Li²⁺ in a spherical cavity with a screening cloud: Temple and Lehmann bounds

In atomic units, H = −½∇² − 3/r + 6 − 8r² acts in the 3D continuum region r < 0.5, with ψ = 0 at r = 0.5. The terms after the first two are the potential of a uniform cloud of charge −2 that fills the ball. Enclose E, the lowest level with ℓ = 1. Levels are counted within that sector.

Bounds, including intermediate ones, are rounded outwards (lower ones down, upper ones up). Gaps and percentages come from the printed numbers.

If E < ρ ≤ E₂, the second level, then (H − E)(H − ρ) ≥ 0. That gives Temple's E ≥ ⟨H⟩ − variance/(ρ − ⟨H⟩) whenever ⟨H⟩ < ρ. The terms 6 − 8r² are at least 4. Removing the wall at r = 0.5 lowers every level, to the Coulomb level n = 1 + 2 = 3, so E₂ ≥ −3²/(2·3²) + 4 = 3.500. A share 0.097 of the kinetic energy holds −3/r above its level n = 2, −1.125/0.097. The other 0.903 sees the empty cavity, whose second level exceeds 119.3, so E₂ ≥ 0.903·119.3 − 1.125/0.097 + 4 ≥ 100.1. The tangent 3/r ≤ (11/32)/r² + 72/11 turns the empty cavity's Bessel order 3/2 into 5/4. That function's second positive zero exceeds 7.372, so E₂ ≥ 7.372²/0.5 − 72/11 + 4 ≥ 106.1. Rounding down, take ρ = 106.

Put r = ½x and write the radial function as r f(x). On 0 < x < 1,
  Hf = [−2x f″ − 8f′ − (6 − 6x + 2x³)f]/x.
The measure is x⁴ dx, and f needs f(1) = 0. The first three basis functions are
  f₁ = 1 − x,  Hf₁ = 2/x + 12 − 6x − 2x² + 2x³
  f₂ = x − x²,  Hf₂ = −8/x + 14 + 12x − 6x² − 2x³ + 2x⁴
  f₃ = x² − x³,  Hf₃ = −20 + 30x + 12x² − 6x³ − 2x⁴ + 2x⁵
i, j | ⟨fᵢ, fⱼ⟩ | ⟨fᵢ, Hfⱼ⟩ | ⟨Hfᵢ, Hfⱼ⟩
1, 1 | 1/105 | 22/63 | 61573/3465
1, 2 | 1/168 | 151/630 | 7859/462
2, 2 | 1/252 | 2683/13860 | 181873/9009
1, 3 | 1/252 | 2419/13860 | 750349/45045
2, 3 | 1/360 | 241/1540 | 323989/15015
3, 3 | 1/495 | 8167/60060 | 1101974/45045

Alone, f₁ has ⟨H⟩ = 110/3 ≈ 36.667 and variance 521.4. Subtracting 521.4/69.33 ≈ 7.521 gives E ≥ 29.14.
The 2×2 secular equation 165ε² − 26264ε + 709104 = 0 has roots 34.459 and 124.72 (rounded up), so E ≤ 34.459. Lehmann's vector, which maximizes the Temple bound, is near
  f = 3f₁ − 2f₂ = 3 − 5x + 2x²,
  Hf = 22/x + 8 − 42x + 6x² + 10x³ − 4x⁴,
with ⟨H⟩ = 7214/209 ≈ 34.5167 and variance 20.57. Subtracting 20.57/71.48 ≈ 0.2878 gives E ≥ 34.228.
The 3×3 secular equation ε³ − 425.101ε² + 44793.0ε − 1.07796e6 ≈ 0 has roots 34.370, 112.88 and 277.86 (rounded up), so E ≤ 34.370. Lehmann's vector is near
  f = 8f₁ + f₂ − 5f₃ = 8 − 7x − 6x² + 5x³,
  Hf = 8/x + 210 − 186x − 82x² + 44x³ + 12x⁴ − 10x⁵,
with ⟨H⟩ = 1283765/37297 ≈ 34.42006 and variance 5.698. Subtracting 5.698/71.58 ≈ 0.07960 gives E ≥ 34.3404.

More polynomials close the gap, which is given relative to Δ = E₂ − E ≈ 76.1:
functions | Ritz upper | Temple with Ritz's vector | Lehmann lower | gap/Δ | seconds
1 | 36.7 | 29.1 | 29.1 | 0.10 | 0.001
2 | 34.46 | 34.11 | 34.22 | 0.0032 | 0.002
3 | 34.370 | 34.285 | 34.343 | 3.5e-4 | 0.003
4 | 34.36270 | 34.36181 | 34.36229 | 5.4e-6 | 0.004
6 | 34.36263231 | 34.36263187 | 34.36263208 | 3.0e-9 | 0.007

The lower bound that each floor gives, with three functions (the last is min Hψ/ψ for a polynomial with one node):
floor | ρ | Lehmann
free atom | 3.5 | no bound
shared kinetic energy | 100.1 | 34.3358
inverse-square tangent | 106.1 | 34.3438
local energy | 110.4 | 34.3513
At ρ = 106, raising the lower bound from 34.343 to 34.36263208 closes 73% of the 3-function gap.

The sector's lowest level of H + g/r is concave in g, with slope ⟨1/r⟩. Local-energy bounds put it above 38.163 at g = 1, above 30.511 at g = −1 and below 34.363 at g = 0. The two chords give 3.800 ≤ ⟨1/r⟩ ≤ 3.852.